A particle in a wavy disc with the harmonics 3 and 5

A hard wall follows (1.25ρ cos t, ρ sin t), with ρ = 1 + 0.1 cos 3t − 0.05 cos 5t. Bound the lowest eigenvalue λ of the continuum −∇² inside.

Bounds, including those on the sums u and v, are rounded outwards (lower ones down, upper ones up). Percentages come from the printed bounds.

The area is 1.2578125π, so Faber–Krahn gives λ ≥ 4.597. In polar coordinates, these two sums solve −∇²ψ = k²ψ exactly, for k = 2.16 and 2.27:

u = J₀(2.16r) − 0.09 J₁(2.16r) cos θ + 0.32 J₂(2.16r) cos 2θ + 0.74 J₃(2.16r) cos 3θ − 0.04 J₄(2.16r) cos 4θ − 3.4 J₅(2.16r) cos 5θ
v = J₀(2.27r) − 0.1 J₁(2.27r) cos θ + 0.38 J₂(2.27r) cos 2θ + 0.67 J₃(2.27r) cos 3θ − 0.01 J₄(2.27r) cos 4θ − 2.6 J₅(2.27r) cos 5θ

Along the part of the wall that symmetry doesn't repeat, with each term rounded to three decimals and left out if that gives zero:

t | r, θ | u on the wall | v on the wall
0° | 1.313, 0.0° | −0.199 − 0.036 + 0.154 + 0.207 − 0.004 − 0.115 = 0.007 | −0.253 − 0.035 + 0.185 + 0.205 − 0.001 − 0.109 = −0.008
15° | 1.306, 12.1° | −0.194 − 0.035 + 0.140 + 0.165 − 0.003 − 0.055 = 0.018 | −0.248 − 0.034 + 0.168 + 0.164 − 0.001 − 0.052 = −0.003
30° | 1.244, 24.8° | −0.137 − 0.036 + 0.097 + 0.050 + 0.001 + 0.051 = 0.026 | −0.195 − 0.036 + 0.118 + 0.050 + 0.048 = −0.015
45° | 1.092, 38.7° | 0.024 − 0.037 + 0.030 − 0.062 + 0.002 + 0.050 = 0.007 | −0.038 − 0.039 + 0.037 − 0.062 + 0.001 + 0.047 = −0.054
60° | 0.935, 54.2° | 0.213 − 0.030 − 0.036 − 0.093 + 0.001 = 0.055 | 0.155 − 0.033 − 0.045 − 0.095 = −0.018
75° | 0.897, 71.5° | 0.259 − 0.017 − 0.087 − 0.073 − 0.021 = 0.061 | 0.202 − 0.018 − 0.110 − 0.075 − 0.020 = −0.021
90° | 1.000, 90.0° | 0.133 − 0.124 − 0.002 = 0.007 | 0.072 − 0.155 − 0.001 = −0.084
105° | 1.140, 108.5° | −0.029 + 0.014 − 0.113 + 0.128 − 0.001 + 0.062 = 0.061 | −0.091 + 0.015 − 0.139 + 0.129 + 0.059 = −0.027
120° | 1.202, 125.8° | −0.095 + 0.025 − 0.046 + 0.165 + 0.003 + 0.001 = 0.053 | −0.154 + 0.025 − 0.057 + 0.166 + 0.001 + 0.001 = −0.018
135° | 1.172, 141.3° | −0.064 + 0.034 + 0.032 + 0.072 + 0.003 − 0.068 = 0.009 | −0.125 + 0.035 + 0.039 + 0.072 + 0.001 − 0.065 = −0.043
150° | 1.141, 155.2° | −0.030 + 0.041 + 0.091 − 0.042 − 0.035 = 0.025 | −0.092 + 0.043 + 0.113 − 0.042 − 0.033 = −0.011
165° | 1.163, 167.9° | −0.055 + 0.043 + 0.131 − 0.131 − 0.002 + 0.033 = 0.019 | −0.116 + 0.045 + 0.161 − 0.131 − 0.001 + 0.032 = −0.010
180° | 1.188, 180.0° | −0.080 + 0.043 + 0.146 − 0.169 − 0.003 + 0.074 = 0.011 | −0.141 + 0.044 + 0.178 − 0.170 − 0.001 + 0.071 = −0.019

A fine grid with a bound on the second derivative proves u ≥ 0.0056 and v ≤ −0.0026 on the whole wall. As v(0) = 1, a nodal domain of v lies inside, so λ ≤ 2.27² = 5.1529. If u were negative somewhere inside, that nodal domain would have the level 2.16², and so by Faber–Krahn an area of at least 1.239π. For r ≤ 0.15, |Jₘ(x)| ≤ (x/2)ᵐ/m! gives u ≥ J₀(0.324) − 0.020 > 0. The remaining area 1.2353125π is too small. So u is positive, and by Barta λ ≥ 2.16² = 4.6656. Linear programs for the coefficients, which must leave a margin for the gaps in the grid, give:

highest order | lower | upper | gap/upper | time
0 | 3.35 | 7.28 | 54% | 0.1 s
1 | 3.69 | 6.19 | 40% | 0.2 s
2 | 3.82 | 6.00 | 36% | 0.3 s
4 | 4.43 | 5.39 | 18% | 0.5 s
7 | 4.73 | 5.11 | 7.4% | 0.7 s
11 | 4.866 | 4.965 | 2.0% | 1.0 s
17 | 4.899 | 4.931 | 0.65% | 1.5 s

The best lower bound, 4.899, beats Faber–Krahn by 6.6%.